A ground-state mean from energy bounds: the XY model on an infinite three-leg ladder

Each site has a spin ½ with Pauli matrices X, Y, Z, and a string is a product of these. H is the sum of h over all shifts of the site numbers by multiples of 3. Its ground-state energy is e₀ for each copy of h. Enclose ⟨O⟩ in any ground state that those shifts leave unchanged, for
  h = 3X₁X₂ + 3X₁X₄ + 3X₂X₃ + 3X₂X₅ + 3X₃X₆ + Y₁Y₂ + Y₁Y₄ + Y₂Y₃ + Y₂Y₅ + Y₃Y₆
    O = −X₁X₂ − X₁X₄ − X₂X₃ − X₂X₅ − X₃X₆

Bounds are rounded outwards (lower ones down, upper ones up). Percentages come from the rounded numbers as printed.

For an upper bound, take the uniform mixture with X₁X₂ = X₂X₃ = X₁X₄ = −1, repeated every three sites. Only products of the fixed strings have nonzero means, so ⟨X₂X₅⟩ = ⟨X₃X₆⟩ = −1, ⟨Y₁Y₂⟩ = ⟨Y₁Y₄⟩ = ⟨Y₂Y₃⟩ = ⟨Y₂Y₅⟩ = ⟨Y₃Y₆⟩ = 0. This gives ⟨h⟩ = 3·(−1) + 3·(−1) + 3·(−1) + 3·(−1) + 3·(−1) = −15.

From here on, consider only states that H's shifts leave unchanged, so that a string and its shifts have the same mean. If K = h + λO has ⟨K⟩ ≥ L in every such state, then in a ground state λ⟨O⟩ is at least L minus the trial energy.

For λ = 3/2, K = (3/2)X₁X₂ + (3/2)X₁X₄ + (3/2)X₂X₃ + (3/2)X₂X₅ + (3/2)X₃X₆ + Y₁Y₂ + Y₁Y₄ + Y₂Y₃ + Y₂Y₅ + Y₃Y₆. On any set of mutually anticommuting strings P, Σ⟨P⟩² ≤ 1, because the operator Σ⟨P⟩P has the mean Σ⟨P⟩² and squares to that same number. These inequalities can be added with weights. The weighted sets
  1 × {X₁X₄, Y₁Y₂}
  1 × {X₁X₂, Y₁Y₄}
  1 × {X₂X₅, Y₂Y₃}
  1 × {X₂X₃, Y₂Y₅}
  1 × {Y₃Y₆, X₆X₉}
add up to ⟨X₁X₂⟩² + ⟨X₁X₄⟩² + ⟨X₂X₃⟩² + ⟨X₂X₅⟩² + ⟨X₃X₆⟩² + ⟨Y₁Y₂⟩² + ⟨Y₁Y₄⟩² + ⟨Y₂Y₃⟩² + ⟨Y₂Y₅⟩² + ⟨Y₃Y₆⟩² ≤ 5. By Cauchy–Schwarz, with each squared coupling divided by its coefficient in that sum,
  ⟨K⟩² ≤ 5·((9/4)/1 + (9/4)/1 + (9/4)/1 + (9/4)/1 + (9/4)/1 + 1 + 1 + 1 + 1 + 1) = 325/4,
so ⟨O⟩ ≥ (−√(325/4) + 15)/(3/2) ≥ 3.990.

From above we keep the trivial ⟨O⟩ ≤ 5.

Hence 3.990 ≤ ⟨O⟩ ≤ 5.000, which is 10% of [−5, 5]. Numerically (uncertified, on a ring of 12 sites) ⟨O⟩ ≈ 4.937.